Solvable potentials from below for a Coulomb-plus-linear potential in three dimensions

(a) A particle in three dimensions has H = −∇² + V with V = r/2 − 2/r (ħ²/2m = 1). E₀ < E₁ < … are its levels among radial states. Bound the first levels from below, each by its own solvable potential, and enclose the spacing E₁ − E₀.
(b) E₀ < E₁ < … are its levels with angular momentum ℓ = 2. The rest is as in (a).
(c) E₀ < E₁ < … are its levels with angular momentum ℓ = 3. The rest is as in (a).

Bounds are rounded outwards (lower ones down, upper ones up). Percentages and bounds on E₁ − E₀ come from the rounded numbers as printed.

(a) Here ∇²ψ = ψ″ + 2ψ′/r, with weight r².

By the min–max principle, V ≥ V₀ + C everywhere puts each level at least C above the matching level of V₀. The best V₀ can differ for each n.

Level n = 0. The Coulomb potential V₀ = −5/(2r) has levels eₙ = −25/(16(n + 1)²). Since
  r(V − V₀ − 1) = r²/2 − r + 1/2 = (1/2)(r − 1)² ≥ 0
min–max gives E₀ ≥ −25/16 + 1 = −9/16.

Level n = 1. The Coulomb potential V₀ = −4/r has levels eₙ = −4/(n + 1)². Since
  r(V − V₀ − 2) = r²/2 − 2r + 2 = (1/2)(r − 2)² ≥ 0
min–max gives E₁ ≥ −1 + 2 = 1.

Level n = 2. The Coulomb potential V₀ = −6/r has levels eₙ = −9/(n + 1)². Since
  r(V − V₀ − 14/5) = r²/2 − 14r/5 + 4 = (1/2)(r − 14/5)² + 2/25 ≥ 0
min–max gives E₂ ≥ −1 + 14/5 = 9/5.

Upper bounds. The eigenvalues of H on any two-dimensional subspace, its Ritz values, lie above E₀ and E₁ in turn. Take φ = √r·e^(−5r/4) and the orthogonal χ = (r − 8/5)φ. Matrix elements are taken as (g, Hh) = ∫(g′h′ + Vgh). Averaging over the normalized φ², ⟨rⁿ⁺¹⟩/⟨rⁿ⟩ = 2(n + 4)/5, so ⟨1/r²⟩ = 25/24, ⟨1/r⟩ = 5/6, ⟨r⟩ = 8/5, ⟨r²⟩ = 16/5 and ⟨r³⟩ = 192/25. Then
  (φ, Hφ) = ⟨r/2 + 25/16 − 13/(4r) + 1/(4r²)⟩ = 4/5 + 25/16 − 65/24 + 25/96 = −41/480
  (φ, Hχ) = ⟨r²/2 + 61r/80 − 7 + 119/(20r) − 2/(5r²)⟩ = 8/5 + 61/50 − 7 + 119/24 − 5/12 = 217/600
  (χ, Hχ) = ⟨r³/2 − 3r²/80 − 947r/100 + 413/20 − 268/(25r) + 16/(25r²)⟩ = 96/25 − 3/25 − 1894/125 + 413/20 − 134/15 + 2/3 = 1427/1500
  ‖χ‖² = ⟨r² − 16r/5 + 64/25⟩ = 16/5 − 128/25 + 64/25 = 16/25
The Ritz values solve (E + 41/480)(E − 1427/960) = 47089/230400, so E₀ ≤ 269/384 − √((503/640)² + 47089/230400) < −0.20 and E₁ ≤ 269/384 + √((503/640)² + 47089/230400) < 1.61.

So −0.57 ≤ E₀ ≤ −0.20 and 1.00 ≤ E₁ ≤ 1.61, which gives 1.20 ≤ E₁ − E₀ ≤ 2.18. Numerically (not certified) the levels are −0.353, 1.531 and 2.672, so the lower bounds −0.57, 1.00 and 1.80 miss by 12%, 28% and 46% of the first spacing.

(b) Writing ψ = r²Yf(r), with Y a spherical harmonic, makes f a radial function in 7 dimensions, with ∇²f = f″ + 6f′/r and weight r⁶.

Level n = 0. The Coulomb potential V₀ = −6/r has levels eₙ = −9/(n + 3)². Since
  r(V − V₀ − 48/17) = r²/2 − 48r/17 + 4 = (1/2)(r − 48/17)² + 4/289 ≥ 0
min–max gives E₀ ≥ −1 + 48/17 = 31/17.

Level n = 1. The Coulomb potential V₀ = −9/r has levels eₙ = −81/(4(n + 3)²). Since
  r(V − V₀ − 56/15) = r²/2 − 56r/15 + 7 = (1/2)(r − 56/15)² + 7/225 ≥ 0
min–max gives E₁ ≥ −81/64 + 56/15 = 2369/960.

Level n = 2. The Coulomb potential V₀ = −12/r has levels eₙ = −36/(n + 3)². Since
  r(V − V₀ − 40/9) = r²/2 − 40r/9 + 10 = (1/2)(r − 40/9)² + 10/81 ≥ 0
min–max gives E₂ ≥ −36/25 + 40/9 = 676/225.

Upper bounds. Take φ = r^(3/2) e^(−3r/2) and the orthogonal χ = (r − 10/3)φ. Averaging over the normalized φ², ⟨rⁿ⁺¹⟩/⟨rⁿ⟩ = (n + 10)/3, so ⟨1/r²⟩ = 1/8, ⟨1/r⟩ = 1/3, ⟨r⟩ = 10/3, ⟨r²⟩ = 110/9 and ⟨r³⟩ = 440/9. Then
  (φ, Hφ) = ⟨r/2 + 9/4 − 13/(2r) + 9/(4r²)⟩ = 5/3 + 9/4 − 13/6 + 9/32 = 65/32
  (φ, Hχ) = ⟨r²/2 + 7r/12 − 31/2 + 305/(12r) − 15/(2r²)⟩ = 55/9 + 35/18 − 31/2 + 305/36 − 15/16 = 13/144
  (χ, Hχ) = ⟨r³/2 − 13r²/12 − 341r/18 + 1015/12 − 875/(9r) + 25/r²⟩ = 220/9 − 715/54 − 1705/27 + 1015/12 − 875/27 + 25/8 = 725/216
  ‖χ‖² = ⟨r² − 20r/3 + 100/9⟩ = 110/9 − 200/9 + 100/9 = 10/9
The Ritz values solve (E − 65/32)(E − 145/48) = 169/23040, so E₀ ≤ 485/192 − √((95/192)² + 169/23040) < 2.03 and E₁ ≤ 485/192 + √((95/192)² + 169/23040) < 3.03.

So 1.82 ≤ E₀ ≤ 2.03 and 2.46 ≤ E₁ ≤ 3.03, which gives 0.43 ≤ E₁ − E₀ ≤ 1.21. Numerically (not certified) the levels are 2.019, 2.997 and 3.845, so the lower bounds 1.82, 2.46 and 3.00 miss by 20%, 55% and 86% of the first spacing.

(c) Writing ψ = r³Yf(r), with Y a spherical harmonic, makes f a radial function in 9 dimensions, with ∇²f = f″ + 8f′/r and weight r⁸.

Level n = 0. The Coulomb potential V₀ = −8/r has levels eₙ = −16/(n + 4)². Since
  r(V − V₀ − 173/50) = r²/2 − 173r/50 + 6 = (1/2)(r − 173/50)² + 71/5000 ≥ 0
min–max gives E₀ ≥ −1 + 173/50 = 123/50.

Level n = 1. The Coulomb potential V₀ = −12/r has levels eₙ = −36/(n + 4)². Since
  r(V − V₀ − 40/9) = r²/2 − 40r/9 + 10 = (1/2)(r − 40/9)² + 10/81 ≥ 0
min–max gives E₁ ≥ −36/25 + 40/9 = 676/225.

Level n = 2. The Coulomb potential V₀ = −16/r has levels eₙ = −64/(n + 4)². Since
  r(V − V₀ − 21/4) = r²/2 − 21r/4 + 14 = (1/2)(r − 21/4)² + 7/32 ≥ 0
min–max gives E₂ ≥ −16/9 + 21/4 = 125/36.

Upper bounds. Take φ = r⁴ e^(−2r) and the orthogonal χ = (r − 17/4)φ. Averaging over the normalized φ², ⟨rⁿ⁺¹⟩/⟨rⁿ⟩ = (n + 17)/4, so ⟨1/r²⟩ = 1/15, ⟨1/r⟩ = 1/4, ⟨r⟩ = 17/4, ⟨r²⟩ = 153/8 and ⟨r³⟩ = 2907/32. Then
  (φ, Hφ) = ⟨r/2 + 4 − 18/r + 16/r²⟩ = 17/8 + 4 − 9/2 + 16/15 = 323/120
  (φ, Hχ) = ⟨r²/2 + 15r/8 − 37 + 193/(2r) − 68/r²⟩ = 153/16 + 255/32 − 37 + 193/8 − 68/15 = 59/480
  (χ, Hχ) = ⟨r³/2 − r²/4 − 1503r/32 + 1069/4 − 3961/(8r) + 289/r²⟩ = 2907/64 − 153/32 − 25551/128 + 1069/4 − 3961/32 + 289/15 = 7217/1920
  ‖χ‖² = ⟨r² − 17r/2 + 289/16⟩ = 153/8 − 289/8 + 289/16 = 17/16
The Ritz values solve (E − 323/120)(E − 7217/2040) = 3481/244800, so E₀ ≤ 1059/340 − √((863/2040)² + 3481/244800) < 2.68 and E₁ ≤ 1059/340 + √((863/2040)² + 3481/244800) < 3.56.

So 2.46 ≤ E₀ ≤ 2.68 and 3.00 ≤ E₁ ≤ 3.56, which gives 0.32 ≤ E₁ − E₀ ≤ 1.10. Numerically (not certified) the levels are 2.653, 3.527 and 4.312, so the lower bounds 2.46, 3.00 and 3.47 miss by 22%, 60% and 96% of the first spacing.